Density-matrix bounds for methyllithium (LiCH₃) as the C–H1 bond stretches, (4e, 7o)

The model geometry is C3v, with these bond lengths in Å: Li–C 1.98; each C–H 1.10. Angle: H1–C–H2 106°. From there C–H1 is set to r = 0.9, 1.1, 1.3, 1.6, 1.9, 2.2 and 2.8 Å, the pieces moving rigidly. At each point H is the Coulomb Hamiltonian of 4 electrons in the 7 natural orbitals of a ¹A′ CASSCF/def2-SVP solution, with 4 inner orbitals (3 a′, 1 a″) kept full. This finite model is defined by its integrals in double precision, and its lower bounds say nothing about the continuum.

Orbitals at 1.1 Å (Cs labels; main atomic weights; outer means beyond the valence shells):
1 (a′): σ(C–H1); C 2p 47%, H1 1s 46%
2 (a′): σ(Li–C); C 2p 65%, C 2s 16%
3 (a′): σ*(Li–C); Li 2s 37%, Li 2p 13%, non-valence 31%
4 (a′): σ*(C–H1); H1 1s 49%, C 2p 35%
5 (a′), 6 (a′): outer
7 (a″): σ*(C–H2, C–H3); H2/H3 1s 35%, C 2p 32%, non-valence 28%

E(r) is H's lowest singlet eigenvalue, in millihartree (mEh) from −46.985 hartree. The correlation energy will mean its depth below the restricted Hartree–Fock solution of H that is reached from Φ, the closed-shell determinant of these orbitals with most weight in that state. How do the lower bounds hold up along this path, and do MP2 or coupled cluster fall below them?

Energy bounds are rounded outwards (lower ones down, upper ones up), and MP2, CCSD and CCSD(T) energies towards E. The bounds' gaps, and the percentages that follow, come from the printed numbers.

⟨H⟩ is linear in the one- and two-electron density matrices (the moments), so its minimum under conditions that every state obeys is a lower bound, here certified in interval arithmetic. The minimizing moments are called the optimum. With annihilators a, occupations n = a†a and their total N, ⟨B†B⟩ ≥ 0 for any linear combination B of monomials aa (D), a†a† (Q) or a†a (G). For aaa (T1) or a†aa (T2), the three-electron terms cancel in ⟨B†B + BB†⟩ ≥ 0. The moments are spin-invariant, and obey the sum rules ⟨X(N − 4)⟩ = ⟨XS_z⟩ = 0 for X = 1 or a†a.

Full CI gives the trial state Ψ (¹A′), which is numerically exact, so the gaps below are the lower bounds' own slack.
r | natural occupations | weight of Φ | correlation energy | E ≤
0.9 Å | 1.98 1.97 0.03 0.01 0.01 0.00 0.00 | 0.97 | 49.7 | −12.289
1.1 Å | 1.97 1.97 0.03 0.02 0.01 0.00 0.00 | 0.97 | 53.0 | −53.360
1.3 Å | 1.97 1.96 0.03 0.03 0.01 0.00 0.00 | 0.96 | 56.8 | −39.813
1.6 Å | 1.97 1.92 0.07 0.02 0.01 0.00 0.00 | 0.95 | 64.4 | 3.064
1.9 Å | 1.96 1.85 0.15 0.02 0.00 0.00 0.00 | 0.91 | 75.9 | 41.078
2.2 Å | 1.96 1.74 0.26 0.02 0.01 0.00 0.00 | 0.85 | 91.8 | 67.438
2.8 Å | 1.96 1.44 0.55 0.02 0.01 0.00 0.00 | 0.71 | 133 | 93.410

Lower bounds, with each gap as a share of the correlation energy:
r | DQ | DQG | DQG+T1 | DQG+T1+T2
0.9 Å | −95.3 (167%) | −15.10 (5.7%) | −14.43 (4.3%) | −12.334 (0.091%)
1.1 Å | −141.5 (166%) | −56.31 (5.6%) | −55.56 (4.2%) | −53.424 (0.12%)
1.3 Å | −130.4 (159%) | −42.86 (5.4%) | −42.00 (3.9%) | −39.892 (0.14%)
1.6 Å | −84.1 (135%) | 0.58 (3.9%) | 1.303 (2.7%) | 2.988 (0.12%)
1.9 Å | −41.0 (108%) | 38.86 (2.9%) | 39.600 (1.9%) | 41.011 (0.088%)
2.2 Å | −16.2 (91%) | 65.18 (2.5%) | 65.928 (1.6%) | 67.375 (0.069%)
2.8 Å | −0.5 (71%) | 91.11 (1.7%) | 91.895 (1.1%) | 93.361 (0.037%)
mean seconds | 0.1 | 0.2 | 0.4 | 2.7

Next is the DQG optimum, uncertified. An eigenvalue is the least value of a condition's mean square over B with coefficients of norm 1 (– if above −10⁻⁵).
r | DQG gap | largest difference from Ψ's occupations | T1 eigenvalue | T2 eigenvalue | gap closed by T1
0.9 Å | 2.811 | 0.0032 | −0.0019 | −0.0032 | 24%
1.1 Å | 2.95 | 0.0035 | −0.0022 | −0.0037 | 25%
1.3 Å | 3.047 | 0.0036 | −0.0023 | −0.0042 | 28%
1.6 Å | 2.484 | 0.0032 | −0.0024 | −0.0038 | 29%
1.9 Å | 2.218 | 0.0038 | −0.0022 | −0.0042 | 33%
2.2 Å | 2.258 | 0.0029 | −0.0025 | −0.0054 | 33%
2.8 Å | 2.30 | 0.0035 | −0.0030 | −0.0073 | 34%

At 1.1 Å, Ψ has the leading weights |2200000⟩ 0.970, |2020000⟩ 0.0099, |0202000⟩ 0.0068 (digits are occupations of that point's natural orbitals, in order). The DQG optimum violates T1, for example on orbitals 1 [σ(C–H1)], 2 [σ(Li–C)], 4 [σ*(C–H1)] and 5, 6 [outer]. Take B₁ = a₆↓a₆↑a₄↑, B₂ = a₅↓a₅↑a₄↑, B₃ = a₄↑a₁↓a₁↑ and B₄ = a₄↑a₂↑a₁↓ (braces are anticommutators).
rounded mean of | Ψ | DQG
{B₁†, B₁} = n₄↑n₆↑n₆↓ + (1−n₄↑)(1−n₆↑)(1−n₆↓) = 1 − n₄↑ − n₆↑ − n₆↓ + n₄↑n₆↑ + n₄↑n₆↓ + n₆↑n₆↓ | 0.9874 | 0.9873
{B₂†, B₂} = n₄↑n₅↑n₅↓ + (1−n₄↑)(1−n₅↑)(1−n₅↓) | 0.9856 | 0.9851
{B₃†, B₃} = n₁↑n₁↓n₄↑ + (1−n₁↑)(1−n₁↓)(1−n₄↑) | 0.0044 | 0.0043
{B₄†, B₄} = n₁↓n₂↑n₄↑ + (1−n₁↓)(1−n₂↑)(1−n₄↑) | 0.0031 | 0.0039
{B₁†, B₂} = [n₄↑ + (1−n₄↑)]a†₆↑a†₆↓a₅↓a₅↑ = a†₆↑a†₆↓a₅↓a₅↑ | 0.0017 | 0.0023
{B₁†, B₃} = [n₄↑ + (1−n₄↑)]a†₆↑a†₆↓a₁↓a₁↑ = a†₆↑a†₆↓a₁↓a₁↑ | −0.0301 | −0.0344
{B₁†, B₄} = [n₄↑ + (1−n₄↑)]a†₆↑a†₆↓a₂↑a₁↓ = a†₆↑a†₆↓a₂↑a₁↓ | −0.0029 | −0.0034
{B₂†, B₃} = [n₄↑ + (1−n₄↑)]a†₅↑a†₅↓a₁↓a₁↑ = a†₅↑a†₅↓a₁↓a₁↑ | −0.0499 | −0.0553
{B₂†, B₄} = [n₄↑ + (1−n₄↑)]a†₅↑a†₅↓a₂↑a₁↓ = a†₅↑a†₅↓a₂↑a₁↓ | −0.0032 | −0.0012
{B₃†, B₄} = −[n₁↓n₄↑ − (1−n₁↓)(1−n₄↑)]a†₁↑a₂↑ = (1 − n₁↓ − n₄↑)a†₁↑a₂↑ | −0.0011 | −0.0014
For B = B₁ + B₂ + 20B₃ + 7B₄, the last column gives ⟨B†B + BB†⟩ = 0.9873 + 0.9851 + 400×0.0043 + 49×0.0039 + 2×0.0023 − 40×0.0344 − 14×0.0034 − 40×0.0553 − 14×0.0012 − 280×0.0014 = −0.1563, against 0.2949 in Ψ. Alone, this 4×4 block gives E ≥ −56.25, closing 2.0% of the gap.

That optimum also violates T2, for example on orbitals 1 [σ(C–H1)], 2 [σ(Li–C)], 3 [σ*(Li–C)] and 4 [σ*(C–H1)]. Take B₁ = a†₁↓a₄↑a₂↑ and B₂ = a†₄↓a₄↑a₃↑.
rounded mean of | Ψ | DQG
{B₁†, B₁} = (1−n₁↓)n₂↑n₄↑ + n₁↓(1−n₂↑)(1−n₄↑) = n₁↓ − n₁↓n₂↑ − n₁↓n₄↑ + n₂↑n₄↑ | 0.0200 | 0.0172
{B₂†, B₂} = n₃↑n₄↑(1−n₄↓) + (1−n₃↑)(1−n₄↑)n₄↓ | 0.0015 | 0.0006
{B₁†, B₂} = [n₄↑ + (1−n₄↑)]a†₂↑a†₄↓a₃↑a₁↓ = a†₂↑a†₄↓a₃↑a₁↓ | −0.0044 | −0.0040
In the last column the cross term's size exceeds the Cauchy–Schwarz limit √(0.0172×0.0006) = 0.0032. For B = B₁ + 4B₂, ⟨B†B + BB†⟩ = 0.0172 + 16×0.0006 − 8×0.0040 = −0.0052, against 0.0088 in Ψ. Alone, this 2×2 block gains next to nothing.

At 1.3 Å, where the DQG gap is largest in mEh, Ψ has the leading weights |2200000⟩ 0.963, |2020000⟩ 0.013, |0202000⟩ 0.0088. The DQG optimum violates T2, for example on orbitals 1 [σ(Li–C)], 2 [σ(C–H1)], 3 [σ*(C–H1)] and 4 [σ*(Li–C)]. Take B₁ = a†₂↓a₂↑a₁↑, B₂ = a†₄↓a₃↑a₂↑ and B₃ = a†₄↓a₄↑a₁↑.
rounded mean of | Ψ | DQG
{B₁†, B₁} = n₁↑n₂↑(1−n₂↓) + (1−n₁↑)(1−n₂↑)n₂↓ = n₂↓ + n₁↑n₂↑ − n₁↑n₂↓ − n₂↑n₂↓ | 0.0022 | 0.0017
{B₂†, B₂} = n₂↑n₃↑(1−n₄↓) + (1−n₂↑)(1−n₃↑)n₄↓ | 0.0016 | 0.0012
{B₃†, B₃} = n₁↑n₄↑(1−n₄↓) + (1−n₁↑)(1−n₄↑)n₄↓ | 0.0010 | 0.0011
{B₁†, B₂} = −[n₂↑ + (1−n₂↑)]a†₁↑a†₄↓a₃↑a₂↓ = −a†₁↑a†₄↓a₃↑a₂↓ | 0.0007 | 0.0015
{B₁†, B₃} = [n₁↑ + (1−n₁↑)]a†₂↑a†₄↓a₄↑a₂↓ = a†₂↑a†₄↓a₄↑a₂↓ | 0.0004 | 0.0009
{B₂†, B₃} = [(1−n₄↓) + n₄↓]a†₂↑a†₃↑a₄↑a₁↑ = a†₂↑a†₃↑a₄↑a₁↑ | −0.0003 | −0.0005
For B = B₁ − B₂ − B₃, the last column gives ⟨B†B + BB†⟩ = 0.0017 + 0.0012 + 0.0011 − 2×0.0015 − 2×0.0009 − 2×0.0005 = −0.0018, against 0.0020 in Ψ. Alone, this 3×3 block gives E ≥ −42.82, closing 1.3% of the gap.

That optimum also violates T1, for example on orbitals 1 [σ(Li–C)], 2 [σ(C–H1)], 3 [σ*(C–H1)] and 5, 7 [outer]. Take B₁ = a₇↓a₇↑a₃↑, B₂ = a₅↓a₅↑a₃↑, B₃ = a₃↑a₂↓a₂↑ and B₄ = a₃↑a₂↓a₁↑.
rounded mean of | Ψ | DQG
{B₁†, B₁} = n₃↑n₇↑n₇↓ + (1−n₃↑)(1−n₇↑)(1−n₇↓) = 1 − n₃↑ − n₇↑ − n₇↓ + n₃↑n₇↑ + n₃↑n₇↓ + n₇↑n₇↓ | 0.98071 | 0.98036
{B₂†, B₂} = n₃↑n₅↑n₅↓ + (1−n₃↑)(1−n₅↑)(1−n₅↓) | 0.97875 | 0.97840
{B₃†, B₃} = n₂↑n₂↓n₃↑ + (1−n₂↑)(1−n₂↓)(1−n₃↑) | 0.00462 | 0.00424
{B₄†, B₄} = n₁↑n₂↓n₃↑ + (1−n₁↑)(1−n₂↓)(1−n₃↑) | 0.00314 | 0.00378
{B₁†, B₂} = [n₃↑ + (1−n₃↑)]a†₇↑a†₇↓a₅↓a₅↑ = a†₇↑a†₇↓a₅↓a₅↑ | 0.00129 | 0.00181
{B₁†, B₃} = [n₃↑ + (1−n₃↑)]a†₇↑a†₇↓a₂↓a₂↑ = a†₇↑a†₇↓a₂↓a₂↑ | −0.02305 | −0.02816
{B₁†, B₄} = [n₃↑ + (1−n₃↑)]a†₇↑a†₇↓a₂↓a₁↑ = a†₇↑a†₇↓a₂↓a₁↑ | −0.00300 | −0.00385
{B₂†, B₃} = [n₃↑ + (1−n₃↑)]a†₅↑a†₅↓a₂↓a₂↑ = a†₅↑a†₅↓a₂↓a₂↑ | −0.04885 | −0.05448
{B₂†, B₄} = [n₃↑ + (1−n₃↑)]a†₅↑a†₅↓a₂↓a₁↑ = a†₅↑a†₅↓a₂↓a₁↑ | 0.00319 | 0.00487
{B₃†, B₄} = [n₂↓n₃↑ − (1−n₂↓)(1−n₃↑)]a†₂↑a₁↑ = −(1 − n₂↓ − n₃↑)a†₂↑a₁↑ | 0.00162 | 0.00172
For B = B₁ + 2B₂ + 29B₃ − 13B₄, the last column gives ⟨B†B + BB†⟩ = 0.98036 + 4×0.97840 + 841×0.00424 + 169×0.00378 + 4×0.00181 − 58×0.02816 + 26×0.00385 − 116×0.05448 − 52×0.00487 − 754×0.00172 = −0.29712, against 1.00409 in Ψ. Alone, this 4×4 block gives E ≥ −42.83, closing 1.0% of the gap.

At 2.8 Å, Ψ has the leading weights |2200000⟩ 0.708, |2020000⟩ 0.267, |0202000⟩ 0.0057. The DQG optimum violates T1, for example on orbitals 2 [σ(C–H1)], 3 [σ*(C–H1)] and 4 [σ*(Li–C)]. Take B₁ = a₄↑a₃↓a₃↑, B₂ = a₄↑a₂↓a₂↑, B₃ = a₄↑a₃↓a₂↑ and B₄ = a₄↑a₃↑a₂↓.
rounded mean of | Ψ | DQG
{B₁†, B₁} = n₃↑n₃↓n₄↑ + (1−n₃↑)(1−n₃↓)(1−n₄↑) = 1 − n₃↑ − n₃↓ − n₄↑ + n₃↑n₃↓ + n₃↑n₄↑ + n₃↓n₄↑ | 0.7145 | 0.7165
{B₂†, B₂} = n₂↑n₂↓n₄↑ + (1−n₂↑)(1−n₂↓)(1−n₄↑) | 0.2752 | 0.2756
{B₃†, B₃} = n₂↑n₃↓n₄↑ + (1−n₂↑)(1−n₃↓)(1−n₄↑) | 0.0037 | 0.0039
{B₄†, B₄} = n₂↓n₃↑n₄↑ + (1−n₂↓)(1−n₃↑)(1−n₄↑) | 0.0021 | 0.0022
{B₁†, B₂} = [n₄↑ + (1−n₄↑)]a†₃↑a†₃↓a₂↓a₂↑ = a†₃↑a†₃↓a₂↓a₂↑ | −0.4400 | −0.4396
{B₁†, B₃} = [n₃↓n₄↑ − (1−n₃↓)(1−n₄↑)]a†₃↑a₂↑ = −(1 − n₃↓ − n₄↑)a†₃↑a₂↑ | 0.0040 | 0.0013
{B₁†, B₄} = −[n₃↑n₄↑ − (1−n₃↑)(1−n₄↑)]a†₃↓a₂↓ = (1 − n₃↑ − n₄↑)a†₃↓a₂↓ | −0.0035 | −0.0013
{B₂†, B₃} = [n₂↑n₄↑ − (1−n₂↑)(1−n₄↑)]a†₂↓a₃↓ = −(1 − n₂↑ − n₄↑)a†₂↓a₃↓ | −0.0038 | −0.0047
{B₂†, B₄} = −[n₂↓n₄↑ − (1−n₂↓)(1−n₄↑)]a†₂↑a₃↑ = (1 − n₂↓ − n₄↑)a†₂↑a₃↑ | 0.0033 | 0.0047
{B₃†, B₄} = [n₄↑ + (1−n₄↑)]a†₂↑a†₃↓a₃↑a₂↓ = a†₂↑a†₃↓a₃↑a₂↓ | 0.0003 | −0.0003
For B = 3B₁ + 5B₂ + 4B₃ − 6B₄, the last column gives ⟨B†B + BB†⟩ = 9×0.7165 + 25×0.2756 + 16×0.0039 + 36×0.0022 − 30×0.4396 + 24×0.0013 + 36×0.0013 − 40×0.0047 − 60×0.0047 + 48×0.0003 = −0.0855, against 0.1029 in Ψ. Alone, this 4×4 block, the better of two tried, gives E ≥ 91.14, closing 1.3% of the gap.

MP2, CCSD (iterated from the CISD amplitudes) and CCSD(T) are floating-point values for the same H, on the restricted Hartree–Fock solution that Φ relaxes to. A value below a lower bound is marked with the first rung that shows it. Unmarked values lie above E.
r | HOMO–LUMO gap (hartree) | MP2 | CCSD | CCSD(T)
0.9 Å | 0.86 | −1.4 | −12.167 | −12.238
1.1 Å | 0.86 | −41.1 | −53.216 | −53.293
1.3 Å | 0.83 | −25.6 | −39.59 | −39.713
1.6 Å | 0.65 | 22.1 | 3.69 | 3.260
1.9 Å | 0.51 | 68.4 | 42.66 | 41.43
2.2 Å | 0.41 | 105.1 | 70.1 | 67.81
2.8 Å | 0.28 | 153.9 | 98.7 | 92.09 < DQG+T1+T2
CCSD(T) is below this H's exact energy at 2.8 Å, by at least 93.361 − 92.09 = 1.271 mEh (0.96% of the correlation energy).

One point's lower bound and another's upper bound enclose E(2.8 Å) − E(1.1 Å), which the trial energies put at 146.77.
conditions | at least | at most | width over that
DQG | 91.11 − (−53.360) = 144.47 | 93.410 − (−56.31) = 149.72 | 3.6%
DQG+T1 | 91.895 − (−53.360) = 145.255 | 93.410 − (−55.56) = 148.97 | 2.5%
DQG+T1+T2 | 93.361 − (−53.360) = 146.721 | 93.410 − (−53.424) = 146.834 | 0.077%
DQG proves that 1.1 Å is the lowest of these points in this orbital space, whereas DQ cannot rule out 0.9 Å, 1.3 Å or 1.6 Å.